Cutting a C₂₃H₁₇ anion with four hexagons into fragments: lower bounds in the Hubbard model

The neutral parent is C₂₃H₁₇, with the SMILES C=Cc1cccc2c1ccc1c([CH]c3ccccc3)cccc12. Its 23 carbons, numbered in that order, have one π orbital each, and the 26 bonds are 1–2–…–19, 20–21–22–23, 3–8, 7–23, 11–23, 12–20 and 14–19. The Hamiltonian is H = −t Σ hᵢⱼ + U Σ nᵢ↑nᵢ↓, where hᵢⱼ = Σσ (c†ᵢσ cⱼσ + h.c.) hops along a bond. Here t = 1 and U = 8, so energies are in units of t.

We bound E₀, the lowest energy of this finite lattice model with 24 π electrons, using interacting pieces of at most six atoms.

Bounds are rounded outwards (lower ones down, upper ones up). Gaps and percentages come from the printed numbers.

From above, the best determinant found, which breaks spin symmetry with |n↑ − n↓| up to 0.97, gives 0.650 and a matrix-product state of bond dimension 300 gives E₀ ≤ −2.138, with a hopping energy of −17.2. For a lower bound, put xᵢ = nᵢ − 1 and qᵢ = xᵢ²/2. Since Σxᵢ = 1, the on-site terms equal 8Σqᵢ + 4, and any multiple μ(Σxᵢ − 1) can be subtracted. If H is cut into pieces, E₀ is at least the sum of their lowest eigenvalues, each taken over all electron numbers N and spins S (Anderson's bound).

Start with the bonds. Each term is shared equally among those of the 26 pieces that contain it. Here μ = 3.6, which leaves a constant of 7.6. Like pieces share a row.

piece | how many | N, S | energy ≥
−h₁₂ + 8q₁ + 4q₂ − 3.6x₁ − 1.8x₂ | 1 | 3, 1/2 | −0.705
−h₂₃ + 4q₂ + (8/3)q₃ − 1.8x₂ − 1.2x₃ | 11 | 2, 0 | −0.953
−h₃₈ + (8/3)(q₃ + q₈) − 1.2(x₃ + x₈) | 5 | 2, 0 | −1.071
−h₄₅ + 4(q₄ + q₅) − 1.8(x₄ + x₅) | 9 | 2, 0 | −0.829

So E₀ ≥ 7.6 − 0.705 − 11×0.953 − 5×1.071 − 9×0.829 = −16.404. The pieces' ground states disagree: ⟨q₂⟩ is 0.094 in {2, 3} but 0.275 in {1, 2} (the symmetry-averaged trial state has 0.041). Moving a little of a term to the piece where it contributes the higher energy raises the sum.

The next table tunes the shares, then adds a free-electron piece that spans the whole graph (its minimum is −Σ|one-electron levels|), and then lets overlapping pieces trade terms Sᵢ·Sⱼ, xᵢxⱼ and longer hops that cancel in the sum. Each entry has its own tuned μ. A piece that lies inside a larger one is dropped. A linking piece is a bond that those rings miss, with its neighbours if that makes at most six.

pieces | how many | atoms in each | equal | tuned | free piece | trades | gap/hopping energy | seconds
bonds | 26 | 2 | −16.38 | −16.24 | −13.94 | −13.94 | 69% | 5.1
stars (an atom and its neighbours) | 22 | 3–4 | −6.91 | −5.27 | −5.27 | −5.17 | 18% | 11
connected triples | 36 | 3 | −8.42 | −7.05 | −7.05 | −7.01 | 28% | 21
hexagons with linking pieces | 7 | 5–6 | −4.83 | −4.12 | −4.12 | −3.99 | 11% | 24
connected sets of four | 58 | 4 | −7.98 | −4.78 | −4.78 | −4.56 | 14% | 160
bonds with all their neighbours | 25 | 4–6 | −6.39 | −4.28 | −4.28 | −4.05 | 11% | 110

For the hexagons with linking pieces, the three steps remove 26%, 0% and 5% of the equal shares' gap.

Here is a whole certificate on the hexagons with linking pieces, with the shares from the column “tuned” rounded. Here μ = 2.5, which leaves a constant of 6.5. A piece's slack is its mean in the trial state less its bound.

piece | copies | N, S | energy ≥ | slack
−(h₁₂ + h₂₃) − 0.4h₃₄ − 0.6h₃₈ + 8(q₁ + q₂) + 5.3q₃ + 1.3q₄ + 1.6q₈ − 2.5(x₁ + x₂) − 1.5x₃ − 0.4x₄ − 0.5x₈ | 1 | 5, 1/2 | −1.206 | 0.219
−0.6h₃₄ − 0.4(h₃₈ + h₇₈) − (h₄₅ + h₅₆ + h₆₇) + 2.7q₃ + 6.7q₄ + 8(q₅ + q₆) + 3.4q₇ + 2.4q₈ − x₃ − 2.1x₄ − 2.5(x₅ + x₆) − 1.2x₇ − 0.6x₈ | 1 | 6, 0 | −1.790 | 0.294
−0.6(h₇₈ + h₁₁,₂₃) − (h₇,₂₃ + h₈₉ + h₉,₁₀ + h₁₀,₁₁) + 4.6(q₇ + q₂₃) + 4q₈ + 8(q₉ + q₁₀) + 4.1q₁₁ − 1.3(x₇ + x₂₃) − 1.4x₈ − 2.5(x₉ + x₁₀) − 1.5x₁₁ | 1 | 6, 0 | −2.374 | 0.694
−0.6h₁₁,₁₂ − 0.8h₁₂,₁₃ − 0.4h₁₂,₂₀ − 0.3h₁₃,₁₄ + 1.6q₁₁ + 5q₁₂ + 4.3q₁₃ + q₁₄ + 1.2q₂₀ − 0.4(x₁₁ + x₁₄ + x₂₀) − 1.4x₁₂ − 1.3x₁₃ | 1 | 5, 1/2 | −0.905 | 0.250
−0.4(h₁₁,₁₂ + h₁₁,₂₃) − 0.6h₁₂,₂₀ − (h₂₀,₂₁ + h₂₁,₂₂ + h₂₂,₂₃) + 2.3q₁₁ + 2.4q₁₂ + 6.8q₂₀ + 8(q₂₁ + q₂₂) + 3.4q₂₃ − 0.6x₁₁ − 0.9x₁₂ − 2.1x₂₀ − 2.5(x₂₁ + x₂₂) − 1.2x₂₃ | 1 | 7, 1/2 | −1.812 | 0.291
−0.2h₁₂,₁₃ − 0.7h₁₃,₁₄ − 0.4(h₁₄,₁₅ + h₁₄,₁₉) + 0.6q₁₂ + 3.7q₁₃ + 4q₁₄ + 1.1(q₁₅ + q₁₉) − 0.2x₁₂ − 1.2x₁₃ − x₁₄ − 0.4(x₁₅ + x₁₉) | 1 | 6, 0 | −0.750 | 0.202
−0.6(h₁₄,₁₅ + h₁₄,₁₉) − (h₁₅,₁₆ + h₁₆,₁₇ + h₁₇,₁₈ + h₁₈,₁₉) + 3q₁₄ + 6.9(q₁₅ + q₁₉) + 8(q₁₆ + q₁₇ + q₁₈) − 1.1x₁₄ − 2.1(x₁₅ + x₁₉) − 2.5(x₁₆ + x₁₇ + x₁₈) | 1 | 6, 0 | −1.838 | 0.087

So E₀ ≥ 6.5 − 1.206 − 1.790 − 2.374 − 0.905 − 1.812 − 0.750 − 1.838 = −4.175. The slacks add up to 2.037, which is this certificate's gap, and 34% of that lies in the piece on {7, 8, 9, 10, 11, 23}. The best entry in the table of all the cuts gives −3.99 ≤ E₀ ≤ −2.138.